Thermal magnetization of the spin-½ XY antiferromagnet in a field on the CdSO₄ net with two types of bond at T = 16

The infinite CdSO₄ net has sites A and B in each cell (x,y,z). With a bare letter meaning cell 0, the bonds of type 1 are the translates of A–B and A–B(0,0,−1); those of type 2 are the translates of A–A(0,1,0) and B–B(1,0,0). Each site has Pauli matrices X, Y, Z, and H is the sum of XᵢXⱼ + YᵢYⱼ over bonds of type 1, 2 XᵢXⱼ + 2 YᵢYⱼ over bonds of type 2 and −2 Zᵢ over sites. Bound ⟨Z₁⟩, where spin 1 is on A, in any equilibrium state at temperature T = 16 that has all of H's symmetries.

Bounds are rounded outwards (lower ones down, upper ones up), unless marked "about". Gaps come from the printed numbers.

In equilibrium no local operator a can lower the free energy, which gives the energy–entropy balance ⟨a†[H,a]⟩/T ≥ ⟨a†a⟩ ln(⟨a†a⟩/⟨aa†⟩). The right side is convex, and so at least its tangent (1 + t)⟨a†a⟩ − c⟨aa†⟩ whenever c ≥ eᵗ.

Number the nearby sites 2 = A(0,1,0), 3 = B, 4 = B(0,0,−1), 5 = A(0,−1,0), 6 = B(0,1,0), 7 = B(0,1,−1), 8 = A(0,2,0). Then [H, X₁] = −2iZ₁Y₃ − 2iZ₁Y₄ − 4iZ₁Y₂ − 4iZ₁Y₅ − 4iY₁ and [H, Z₁] = −2iY₁X₃ + 2iX₁Y₃ − 2iY₁X₄ + 2iX₁Y₄ − 4iY₁X₂ − 4iY₁X₅ + 4iX₁Y₂ + 4iX₁Y₅, and so on. Symmetry, with complex conjugation, reduces the averages needed below to m₁ = ⟨Z₁⟩, m₂ = ⟨X₁X₂⟩, m₃ = ⟨Z₁Z₂⟩, m₄ = ⟨X₁X₃⟩, m₅ = ⟨Z₁X₂X₃⟩, m₆ = ⟨Z₁X₂X₅⟩, m₇ = ⟨X₂X₃⟩ and m₈ = ⟨X₂X₅⟩. Each inequality is scaled to whole numbers.

For a lower bound:
a = X₂ + iY₂ − X₁ − iY₁ has ⟨a†a⟩ = 4 − 4m₁ − 4m₂, ⟨aa†⟩ = 4 + 4m₁ − 4m₂ and ⟨a†[H,a]⟩ = −16 + 32m₁ − 16m₂ − 16m₃ − 16m₄ + 16m₅ + 16m₆, and with t = 1/8, c = 17/15 gives −29 + 331m₁ − 31m₂ − 30m₃ − 30m₄ + 30m₅ + 30m₆ ≥ 0.
a = X₂ + iY₂ + X₁ + iY₁ has ⟨a†a⟩ = 4 − 4m₁ + 4m₂, ⟨aa†⟩ = 4 + 4m₁ + 4m₂ and ⟨a†[H,a]⟩ = −16 − 48m₂ + 16m₃ − 16m₄ − 16m₅ − 16m₆, and with t = 1/4, c = 9/7 gives −6 + 71m₁ − 20m₂ + 7m₃ − 7m₄ − 7m₅ − 7m₆ ≥ 0.
a = X₂ + iY₂ + Z₁X₂ + iZ₁Y₂ has ⟨a†a⟩ = 4 − 4m₃, ⟨aa†⟩ = 4 + 8m₁ + 4m₃ and ⟨a†[H,a]⟩ = −16 − 64m₂ + 16m₃ − 32m₄, and with t = 1/2, c = 5/3 gives −1 + 40m₁ − 12m₂ + 41m₃ − 6m₄ ≥ 0.
a = Z₂ − iX₁Y₂ + iY₁X₂ − Z₁ has ⟨a†a⟩ = 4 − 8m₂ − 4m₃, ⟨aa†⟩ = 4 + 8m₂ − 4m₃ and ⟨a†[H,a]⟩ = 32 − 96m₂ − 32m₃ − 32m₄ + 32m₇ + 32m₈, and with t = 3/2, c = 9/2 gives 5 + 25m₂ − 5m₃ − m₄ + m₇ + m₈ ≥ 0.
Added with weights 2, 9, 1, 10, these make −63 + 1341m₁ − 4m₂ − 6m₃ − 139m₄ − 3m₅ − 3m₆ + 10m₇ + 10m₈ ≥ 0. As no m exceeds 1 in size, m₁ ≥ −112/1341, about −0.084.

For an upper bound:
a = X₂ − iY₂ − X₁ + iY₁ has ⟨a†a⟩ = 4 + 4m₁ − 4m₂, ⟨aa†⟩ = 4 − 4m₁ − 4m₂ and ⟨a†[H,a]⟩ = 16 − 48m₂ − 16m₃ − 16m₄ − 16m₅ − 16m₆, and with t = 1/2, c = 5/3 gives 5 − 38m₁ − 11m₂ − 3m₃ − 3m₄ − 3m₅ − 3m₆ ≥ 0.
a = X₂ − iY₂ + X₁ − iY₁ has ⟨a†a⟩ = 4 + 4m₁ + 4m₂, ⟨aa†⟩ = 4 − 4m₁ + 4m₂ and ⟨a†[H,a]⟩ = 16 + 32m₁ − 16m₂ + 16m₃ − 16m₄ + 16m₅ + 16m₆, and with t = 1, c = 11/4 gives 4 − 17m₁ + 2m₂ + m₃ − m₄ + m₅ + m₆ ≥ 0.
Added with weights 1, 3, these make 17 − 89m₁ − 5m₂ − 6m₄ ≥ 0. As no m exceeds 1 in size, m₁ ≤ 28/89, about 0.315.

Imposing this for every a on k connected sites, at 12 equally spaced t up to ±0.6875, with stationarity and positive density matrices on k + 1 sites, is a semidefinite program. Gaps are relative to the last interval's midpoint, 0.119.
k | shapes of k sites | unknown averages | m₁ ≥ | m₁ ≤ | gap | time
1 | 1 | 5 | −0.151 | 0.312 | 389% | 0.1 s
2 | 2 | 21 | 0.071 | 0.162 | 76% | 0.3 s
3 | 3 | 160 | 0.088 | 0.149 | 51% | 5 s

At k = 3, the range is [−1.000, 1.000] without the balance inequalities, [0.087, 0.251] with only the negative t, [0.078, 0.149] with only the positive t, and [0.086, 0.150] with four t up to ±0.5625. Leaving out stationarity changes neither end by as much as 0.001. At other temperatures, with the t spaced to suit, it is [0.029, 0.033] at T = 64, [0.054, 0.069] at T = 32, [0.083, 0.314] at T = 8 and [−0.014, 0.520] at T = 4.